Sums of squares for a spin-½ chain of period two with XX, XZ and YY terms

Each cell n ∈ ℤ has two spins ½, with Pauli matrices (Xₙ, Yₙ, Zₙ) and (X′ₙ, Y′ₙ, Z′ₙ), and

H = Σₙ [X′ₙXₙ₊₁ + X′ₙZₙ₊₁ + 0.25 YₙY′ₙ].

Bound the ground-state energy per cell, e, by writing H as a constant plus squares.

Bounds are rounded outwards (lower ones down, upper ones up), but values after ≈ are rounded to the nearest. Gaps come from the printed numbers.

Term by term, e ≥ −2.25. Anticommuting terms do better: (X′₁X₂ + X′₁Z₂ + 0.25Y₁Y′₁)² = 2.0625, so e ≥ −√2.0625 ≥ −1.437.

A square A†A has a nonnegative mean, and a Pauli string's lies in [−1, 1]. Write ≃ for equality once summed over translates.
A = 6 + Y₁Y′₁ + 4X′₁X₂ + 4X′₁Z₂ has A†A = 69 + 12Y₁Y′₁ + 48X′₁X₂ + 48X′₁Z₂.
The summand of H is then ≃ (1/48) A†A − 23/16, so e ≥ −23/16 ≈ −1.4375. That does no better than the anticommuting sets.

Matrix-product states of bond dimension χ give e ≤ −1.425283 (χ = 2 to 32). The best product state found has −1.414214, which puts the correlation energy at about 0.011069. Gaps to −1.425283 below are fractions of that.

A semidefinite program finds the best squares built from all strings, of limited length, in a window of sites (ordered 1, 1′, 2, …), with leftover terms of H bounded by their size:

most factors | most sites spanned | window | strings | e ≥ | gap | time
1 | 1 | 4 | 13 | −1.665 | 22× | 0.01 s
1 | 1 | 12 | 37 | −1.665 | 22× | 0.01 s
2 | 2 | 4 | 40 | −1.437 | 106% | 0.01 s
2 | 2 | 10 | 112 | −1.437 | 106% | 0.03 s
2 | 3 | 6 | 100 | −1.437 | 106% | 0.03 s
3 | 3 | 4 | 112 | −1.437 | 106% | 0.02 s
3 | 3 | 6 | 208 | −1.42625 | 8.7% | 0.07 s
2 | 3 | 10 | 184 | −1.437 | 106% | 0.05 s
3 | 3 | 8 | 304 | −1.42540 | 1.1% | 0.2 s
3 | 3 | 12 | 496 | −1.425339 | 0.51% | 0.5 s
3 | 4 | 6 | 397 | −1.42625 | 8.7% | 0.1 s
4 | 4 | 6 | 640 | −1.42625 | 8.7% | 0.6 s
4 | 4 | 8 | 1024 | −1.42540 | 1.1% | 2 s

So −1.425339 ≤ e ≤ −1.425283. The lower bound comes from the row (3, 3, 12), by a separate certificate that is not printed. The row (3, 3, 12) falls from −1.425339 to −1.42594 when the squares may not use X′ₙZₙ₊₁ anywhere, −1.42594 without X′ₙXₙ₊₁, −1.42592 without YₙY′ₙ, −1.42565 without the identity, −1.42539 without X′ₙXₙ₊₁Y′ₙ₊₁, −1.42539 without X′ₙZₙ₊₁Y′ₙ₊₁, −1.42539 without YₙZ′ₙZₙ₊₁ and −1.42539 without YₙZ′ₙXₙ₊₁. Other strings, which it uses no more than these, were not tested.

uncertified mean | best row's optimum | trial state
X′ₙXₙ₊₁ | −0.701 | −0.702
X′ₙZₙ₊₁ | −0.701 | −0.702
YₙY′ₙ | −0.090 | −0.089